A sum of squares for a compass model in a field on an infinite chain with third-neighbour bonds

Each site has a spin ½ with Pauli matrices X, Y, Z, and a string is a product of these. H is the sum of h over all shifts of the site numbers. Enclose the ground-state energy per site, e₀, for
  (a) h = −Z₁Z₂ − X₁X₄ − 2X₁
  (b) h = −X₁X₂ − Z₁Z₄ − X₁
  (c) h = −4Z₁Z₂ − 4X₁X₄ − X₁ − 2Z₁

Bounds are rounded outwards (lower ones down, upper ones up). Unless stated otherwise, percentages come from the rounded numbers as printed.

(a) Giving each term its own lowest eigenvalue, e₀ ≥ −4. The aim is to write the energy as a constant plus squares A†A, whose means cannot be negative. H is unchanged by shifts. Average the ground state over them, and write ≃ between operators that then have equal means. In A†A, two strings with real coefficients leave a cross term only if they commute, and a relative factor i reverses that. Take
  A₁ = 12 − 3Z₁Z₂ − 3X₂X₅ − 8X₂
    A₁² = 226 − 72Z₁Z₂ − 72X₂X₅ − 192X₂ + 48X₅ ≃ 226 − 72Z₁Z₂ − 72X₁X₄ − 144X₁
Let W = A₁², and compare it with the energy term by term:
operator | coefficient in W | in 72h
Z₁Z₂ | −72 | −72
X₁X₄ | −72 | −72
X₁ | −144 | −144
1 | 226 | 0
So 72h ≃ W − 226. As ⟨W⟩ ≥ 0, e₀ ≥ −113/36 ≥ −3.1389.

For an upper bound, take the state (unnormalized, with Z = 1 on ↑), repeated every two sites:
  7|↑↑⟩ + 6|↑↓⟩ + 6|↓↑⟩ + 7|↓↓⟩ on sites 2 and 3, with ⟨X₂⟩ = ⟨X₃⟩ = 84/85, ⟨Z₂⟩ = ⟨Z₃⟩ = 0, ⟨Z₂Z₃⟩ = 13/85
A term's mean is the product of its parts' means in the blocks. The terms of h and of its shift by 1 give e₀ ≤ [−(84/85)·(84/85) − 2·(84/85) − 13/85 − (84/85)·(84/85) − 2·(84/85)]/2 ≤ −3.0295.

Hence −3.1389 ≤ e₀ ≤ −3.0295, a gap of 3.6% of the trial energy's depth below the spectrum's mean (at 0). A ring of 12 sites gives −3.063 (uncertified).

(b) Term by term, e₀ ≥ −3. Average as before. Take
  A₁ = 9 − 2Z₁Z₄ − 3Z₂Z₅ − 5X₄X₅ − 3X₅
    A₁² = 128 − 36Z₁Z₄ − 54Z₂Z₅ − 90X₄X₅ − 54X₅ + 12Z₁Z₂Z₄Z₅ + 12Z₁Z₄X₅ + 30X₄ ≃ 128 − 90Z₁Z₄ − 90X₁X₂ − 24X₁ + 12Z₁Z₂Z₄Z₅ + 12Z₁Z₄X₅
  A₂ = 6Z₁Z₄ − Z₂Z₅ − X₅ − 5iZ₁Y₄
    A₂†A₂ = 63 − 12Z₁Z₂Z₄Z₅ − 12Z₁Z₄X₅ − 60X₄ ≃ 63 − 12Z₁Z₂Z₄Z₅ − 12Z₁Z₄X₅ − 60X₁
Let W = A₁² + A₂†A₂:
operator | in W | in 90h
X₁X₂ | −90 | −90
Z₁Z₄ | −90 | −90
X₁ | −24 − 60 = −84 | −90
Z₁Z₂Z₄Z₅ | 12 − 12 = 0 | 0
Z₁Z₄X₅ | 12 − 12 = 0 | 0
1 | 128 + 63 = 191 | 0
So 90h ≃ W − 191 − 6X₁. As ⟨W⟩ ≥ 0 and no string's mean exceeds 1 in size, e₀ ≥ (−191 − 6)/90 = −197/90 ≥ −2.1889.

For an upper bound, start from the state with X₁ = X₂ = 1, repeated every two sites. With c = cos θ and s = sin θ, U = exp(iθG/2) has U†PU = cP + i·sPG if P anticommutes with G. Apply U, with all its repeats, in turn for
  G = Z₂Y₅, c₁ = 40/41, s₁ = 9/41
  G = Z₁Y₄, c₂ = 40/41, s₂ = 9/41
Only products of the fixed strings have nonzero means in the starting state, so ⟨X₁X₂⟩ = ⟨X₂X₃⟩ = c₁²c₂² = 2560000/2825761, ⟨Z₁Z₄⟩ = c₁s₂ = 360/1681, ⟨X₁⟩ = ⟨X₂⟩ = c₁c₂ = 1600/1681, ⟨Z₂Z₅⟩ = s₁c₂ = 360/1681. The terms of h and of its shift by 1 give e₀ ≤ [−2560000/2825761 − 360/1681 − 1600/1681 − 2560000/2825761 − 360/1681 − 1600/1681]/2 ≤ −2.0719.

Hence −2.1889 ≤ e₀ ≤ −2.0719, a gap of 5.6% of the trial energy's depth below the spectrum's mean (at 0). A ring of 12 sites gives −2.088. Of the unrounded lower bound's slack in that ring, in shares rounded to add up, the squares in turn hold 72%, 26%, and the leftover terms 2%.

(c) Term by term, e₀ ≥ −11. Average as before. Take
  A₁ = 4 − 2X₁X₄ − 2Z₃Z₄ − X₄ − 2Z₄
    A₁² = 29 − 16X₁X₄ − 16Z₃Z₄ − 8X₄ − 16Z₄ + 4X₁ + 8Z₃ ≃ 29 − 16X₁X₄ − 16Z₁Z₂ − 4X₁ − 8Z₁
Let W = A₁²:
operator | in W | in 4h
Z₁Z₂ | −16 | −16
X₁X₄ | −16 | −16
X₁ | −4 | −4
Z₁ | −8 | −8
1 | 29 | 0
So 4h ≃ W − 29. Thus e₀ ≥ −29/4 = −7.25.

For an upper bound, take the state, repeated every two sites:
  7|↑↑⟩ + |↑↓⟩ + |↓↑⟩ + |↓↓⟩ on sites 2 and 5, with ⟨X₂⟩ = ⟨X₅⟩ = ⟨X₂X₅⟩ = 4/13, ⟨Z₂⟩ = ⟨Z₅⟩ = 12/13
The terms of h and of its shift by 1 give e₀ ≤ [−4·(12/13)·(12/13) − 4·(4/13)·(4/13) − 4/13 − 2·(12/13) − 4·(12/13)·(12/13) − 4·(4/13) − 4/13 − 2·(12/13)]/2 = −1076/169 ≤ −6.3668.

Hence −7.25 ≤ e₀ ≤ −6.3668, a gap of 14% of the trial energy's depth below the spectrum's mean (at 0). A ring of 12 sites gives −6.593.